Lower bounds from smaller clusters, for a biexciton on an ionized donor with hole mass 1.25 and electron mass 1

Five point charges move in continuous three-dimensional space, with H = Σ pᵢ²/2mᵢ + Σᵢ<ⱼ qᵢqⱼ/rᵢⱼ and ħ = 1. Particles 1 to 5 have charges +1, +1, +1, −1, −1 and masses ∞, 1.25, 1.25, 1, 1. E is the bottom of the spectrum, with identical particles symmetric in space. Labels such as 14 name groups of particles. Bound E by splitting H.

Bounds are rounded outwards (lower ones down, upper ones up). Gaps, and percentages of them, come from the printed numbers.

If H is split into pieces, E is at least the sum of their ground energies. An attraction −g/r with kinetic energy νk²/2, where the momentum k is conjugate to the separation, has the ground energy −g²/(2ν). An isolated pair has ν = 1/mᵢ + 1/mⱼ:
attracting pairs | g | ν | energy alone
14, 15 | 1 | 1 | −0.5
24, 25, 34, 35 | 1 | 1.8 | −5/18

Drop the repulsions (12, 13, 23, 45) and divide each particle's kinetic energy equally among its attractions. Rounded down, the pairs get ν₁₄ = ν₁₅ = 1/3; ν₂₄ = ν₂₅ = ν₃₄ = ν₃₅ = 11/15, so E ≥ −½[2 × 1/(1/3) + 4 × 1/(11/15)] ≥ −5.7273. Better, particle 2 gives 0.5 to 24 and 0.5 to 25; 3 gives 0.5 to 34 and 0.5 to 35; 4 gives 0.6 to 14, 0.2 to 24 and 0.2 to 34; 5 gives 0.6 to 15, 0.2 to 25 and 0.2 to 35. Then ν₁₄ = ν₁₅ = ν₂₄ = ν₂₅ = ν₃₄ = ν₃₅ = 0.6, and E ≥ −½[6 × 1/0.6] = −5.0000.

Any combination Σcₙpₙ with cⱼ − cᵢ = 1 (and c₁ = 0) is conjugate to the separation of i and j. A semidefinite program picks
k₁₄ = 0.234p₂ + 0.234p₃ + p₄ + 0.084p₅, ν₁₄ = 0.689
k₁₅ = 0.234p₂ + 0.234p₃ + 0.084p₄ + p₅, ν₁₅ = 0.689
k₂₄ = −0.611p₂ + 0.032p₃ + 0.389p₄ − 0.077p₅, ν₂₄ = 0.967
k₂₅ = −0.611p₂ + 0.032p₃ − 0.077p₄ + 0.389p₅, ν₂₅ = 0.967
k₃₄ = 0.032p₂ − 0.611p₃ + 0.389p₄ − 0.077p₅, ν₃₄ = 0.967
k₃₅ = 0.032p₂ − 0.611p₃ − 0.077p₄ + 0.389p₅, ν₃₅ = 0.967
To three decimals, Σνk² is 0.799p₂² + 0.799p₃² + 0.998p₄² + 0.998p₅², and twice the kinetic energy is 0.8p₂² + 0.8p₃² + p₄² + p₅². Unrounded, the latter minus the former is positive semidefinite. So E ≥ −½[2 × 1/0.689 + 4 × 1/0.967] ≥ −3.5197.

A triple can also keep part of a repulsion. Each takes a positive part of the kinetic form, which fixes its three ν (rounded here, with their shares of the isolated values; the rest of each is spent in triples that lack that pair). Its energy is at least inf (hφ)/φ for its Hamiltonian h and any φ > 0 (Barta). Here log φ is a polynomial of 255 terms in compactified distances, and Bernstein expansions verify the infimum. With optimized shares:
145: potential −0.33/r₁₄ − 0.33/r₁₅ + 0.36/r₄₅, with ν₁₄ = 0.2469 (25%), ν₁₅ = 0.2469 (25%), ν₄₅ = 0.2053 (10%). Its pair 14 alone would have −0.2205, and the triple is above −0.22294.
245 (and likewise 345): potential −0.26/r₂₄ − 0.26/r₂₅ + 0.32/r₄₅, with ν₂₄ = 0.4257 (24%), ν₂₅ = 0.4257 (24%), ν₄₅ < 0.0001. Its pair 24 alone would have −0.07940, and the triple is above −0.08027.
124 (and likewise 125, 134, 135): potential −0.335/r₁₄ − 0.46/r₂₄ + 0.5/r₁₂, with ν₁₄ = 0.3271 (33%), ν₂₄ = 0.6167 (34%), ν₁₂ = 0.0455 (5.7%). Its pair 14 alone would have −0.1715, and the triple is above −0.17405.
234 (and likewise 235): potential −0.28/r₂₄ − 0.28/r₃₄ + 0.5/r₂₃, with ν₂₄ = 0.3768 (21%), ν₃₄ = 0.3768 (21%), ν₂₃ < 0.0001. Its pair 24 alone would have −0.1040, and the triple is above −0.10420.
So E ≥ −0.22294 − 2 × 0.08027 − 4 × 0.17405 − 2 × 0.10420 ≥ −1.2881.

From above, 300 correlated Gaussians give E ≤ −0.8452, in ball arithmetic. Relative to that energy:
pieces | E ≥ | gap | seconds
pairs, equal shares | −5.7273 | 578% | –
pairs, tuned shares | −5.0000 | 492% | –
pairs, mixed momenta | −3.5197 | 316% | 0.02
triples | −1.2881 | 52% | 94
Thus −1.2881 ≤ E ≤ −0.8452, from the row for triples. Triples close 83% of the gap that pairs leave.

The rest is uncertified. The triples' own trial energies add up to −1.2736, so up to about 3.3% of their gap comes from bounding them, and the rest from the splitting. With the repulsions dropped, the best triples would give about −3.39. In the Gaussian state the repulsion is 0.602 (12, 13), 0.194 (23) and 0.387 (45), or 44% of the pairs' gap of 2.6745. Each triple's mean in that state exceeds its bound. The last column is the loss, relative to |E|, of the best splitting without that triple and its copies.
triple | mean | excess, over all copies | loss without it
145 | −0.19292 | 0.03002 | 12%
245 (×2) | −0.01530 | 0.12994 | 12%
124 (×4) | −0.13682 | 0.14892 | 95%
234 (×2) | −0.03721 | 0.13398 | 14%

The relaxations' optimal ⟨1/r⟩, beside the Gaussian state's:
pairs | coupling | pairs' optimum | triples' optimum | Gaussians
12, 13 | +1 | dropped | 0.14 | 0.301
14, 15 | −1 | 1.45 | 0.72 | 0.737
23 | +1 | dropped | under 0.004 | 0.194
24, 25, 34, 35 | −1 | 1.03 | 0.37 | 0.350
45 | +1 | dropped | 0.10 | 0.387